Testing eight moments of three qubits

X, Y, Z are Pauli matrices. Does any state have these means?
  (a) ⟨X₂⟩ = 0.3, ⟨X₃⟩ = 0.2, ⟨Z₁⟩ = 0, ⟨Z₃⟩ = 0.7, ⟨X₂X₃⟩ = −0.4, ⟨Z₁X₃⟩ = −0.5, ⟨Z₁Z₃⟩ = 0.5, ⟨Z₁X₂X₃⟩ = −0.4
  (b) ⟨X₂⟩ = −0.1, ⟨X₃⟩ = −0.4, ⟨Z₁⟩ = −0.4, ⟨Z₃⟩ = 0.3, ⟨X₂X₃⟩ = 0.5, ⟨Z₁X₃⟩ = 0.8, ⟨Z₁Z₃⟩ = −0.1, ⟨Z₁X₂X₃⟩ = −0.1
  (c) ⟨X₂⟩ = 0.4, ⟨X₃⟩ = 0.1, ⟨Z₁⟩ = 0.4, ⟨Z₃⟩ = 0.2, ⟨X₂X₃⟩ = 0, ⟨Z₁X₃⟩ = 0.9, ⟨Z₁Z₃⟩ = 0.4, ⟨Z₁X₂X₃⟩ = 0.4
  (d) ⟨X₂⟩ = −0.1, ⟨X₃⟩ = 0.4, ⟨Z₁⟩ = 0.6, ⟨Z₃⟩ = −0.4, ⟨X₂X₃⟩ = 0.6, ⟨Z₁X₃⟩ = −0.2, ⟨Z₁Z₃⟩ = −0.6, ⟨Z₁X₂X₃⟩ = 0

(a) For A = x₁ + x₂·X₂ + x₃·X₃ + x₄·Z₁X₃ + x₅·iY₃ with real x, every state has ⟨A†A⟩ = xᵀMx ≥ 0. Here Mᵢⱼ is the real part of ⟨Oᵢ†Oⱼ⟩, for the operators O in A:
  M₁₁ = 1; M₁₂ = ⟨X₂⟩; M₁₃ = ⟨X₃⟩; M₁₄ = ⟨Z₁X₃⟩; M₁₅ = 0
  M₂₂ = 1; M₂₃ = ⟨X₂X₃⟩; M₂₄ = ⟨Z₁X₂X₃⟩; M₂₅ = 0
  M₃₃ = 1; M₃₄ = ⟨Z₁⟩; M₃₅ = −⟨Z₃⟩
  M₄₄ = 1; M₄₅ = −⟨Z₁Z₃⟩
  M₅₅ = 1
With the given numbers, M = [[1, 0.3, 0.2, −0.5, 0], [0.3, 1, −0.4, −0.4, 0], [0.2, −0.4, 1, 0, −0.7], [−0.5, −0.4, 0, 1, −0.5], [0, 0, −0.7, −0.5, 1]]. No principal 2 × 2 minor is negative. Completing squares,
  10xᵀMx = (1/10)(−7x₃ − 5x₄ + 10x₅)² + (1/10)(10x₁ + 3x₂ + 2x₃ − 5x₄)² + (5/4)(−x₂ − x₃ + 2x₄)² + (3/460)(−39x₂ + 23x₃)² − (238/115)x₂².

The squared forms are independent, so a negative coefficient makes xᵀMx negative for some x, and no state has these means. For example, A = 2X₂ + 3X₃ + 2Z₁X₃ + 3iY₃ demands 26 + 12⟨X₂X₃⟩ + 8⟨Z₁X₂X₃⟩ + 12⟨Z₁⟩ − 18⟨Z₃⟩ − 12⟨Z₁Z₃⟩ ≥ 0, but 26 + 12·(−0.4) + 8·(−0.4) − 18·0.7 − 12·0.5 = −0.6.

(b) With the given numbers, M = [[1, −0.1, −0.4, 0.8, 0], [−0.1, 1, 0.5, −0.1, 0], [−0.4, 0.5, 1, −0.4, −0.3], [0.8, −0.1, −0.4, 1, 0.1], [0, 0, −0.3, 0.1, 1]]. Completing squares,
  10xᵀMx = (1/10)(−3x₃ + x₄ + 10x₅)² + (1/10)(10x₁ − x₂ − 4x₃ + 8x₄)² + (1/350)(−2x₂ − 5x₃ + 35x₄)² + (4/91)(8x₂ + 13x₃)² + (4599/650)x₂².

No square has a negative coefficient, which proves nothing by itself. But the means are those of 2|↑↑↑⟩ + |↑↑↓⟩ + |↑↓↓⟩ + 3|↓↑↑⟩ − 2|↓↑↓⟩ + |↓↓↓⟩ (with Z = 1 on ↑), of squared norm 20.

(c) With the given numbers, M = [[1, 0.4, 0.1, 0.9, 0], [0.4, 1, 0, 0.4, 0], [0.1, 0, 1, 0.4, −0.2], [0.9, 0.4, 0.4, 1, −0.4], [0, 0, −0.2, −0.4, 1]]. Completing squares,
  10xᵀMx = (2/5)(2x₁ + 5x₂ + 2x₄)² + (2/5)(−x₃ − 2x₄ + 5x₅)² + (1/170)(37x₁ + 16x₃ + 34x₄)² + (1/10030)(59x₁ − 422x₃)² − (570/59)x₃².

No state has these means: A = 4 + X₃ − 5Z₁X₃ − 2iY₃ demands 46 + 8⟨X₃⟩ − 40⟨Z₁X₃⟩ − 10⟨Z₁⟩ + 4⟨Z₃⟩ − 20⟨Z₁Z₃⟩ ≥ 0, but 46 + 8·0.1 − 40·0.9 − 10·0.4 + 4·0.2 − 20·0.4 = −0.4.

(d) With the given numbers, M = [[1, −0.1, 0.4, −0.2, 0], [−0.1, 1, 0.6, 0, 0], [0.4, 0.6, 1, 0.6, 0.4], [−0.2, 0, 0.6, 1, 0.6], [0, 0, 0.4, 0.6, 1]]. Completing squares,
  10xᵀMx = (2/5)(2x₃ + 3x₄ + 5x₅)² + (1/10)(−x₁ + 10x₂ + 6x₃)² + (1/40)(−5x₁ + 9x₃ + 16x₄)² + (1/4440)(229x₁ + 111x₃)² − (563/222)x₁².

No state has these means: A = 2 + 2X₂ − 3X₃ + 2Z₁X₃ demands 21 + 8⟨X₂⟩ − 12⟨X₃⟩ + 8⟨Z₁X₃⟩ − 12⟨X₂X₃⟩ + 8⟨Z₁X₂X₃⟩ − 12⟨Z₁⟩ ≥ 0, but 21 + 8·(−0.1) − 12·0.4 + 8·(−0.2) − 12·0.6 − 12·0.6 = −0.6.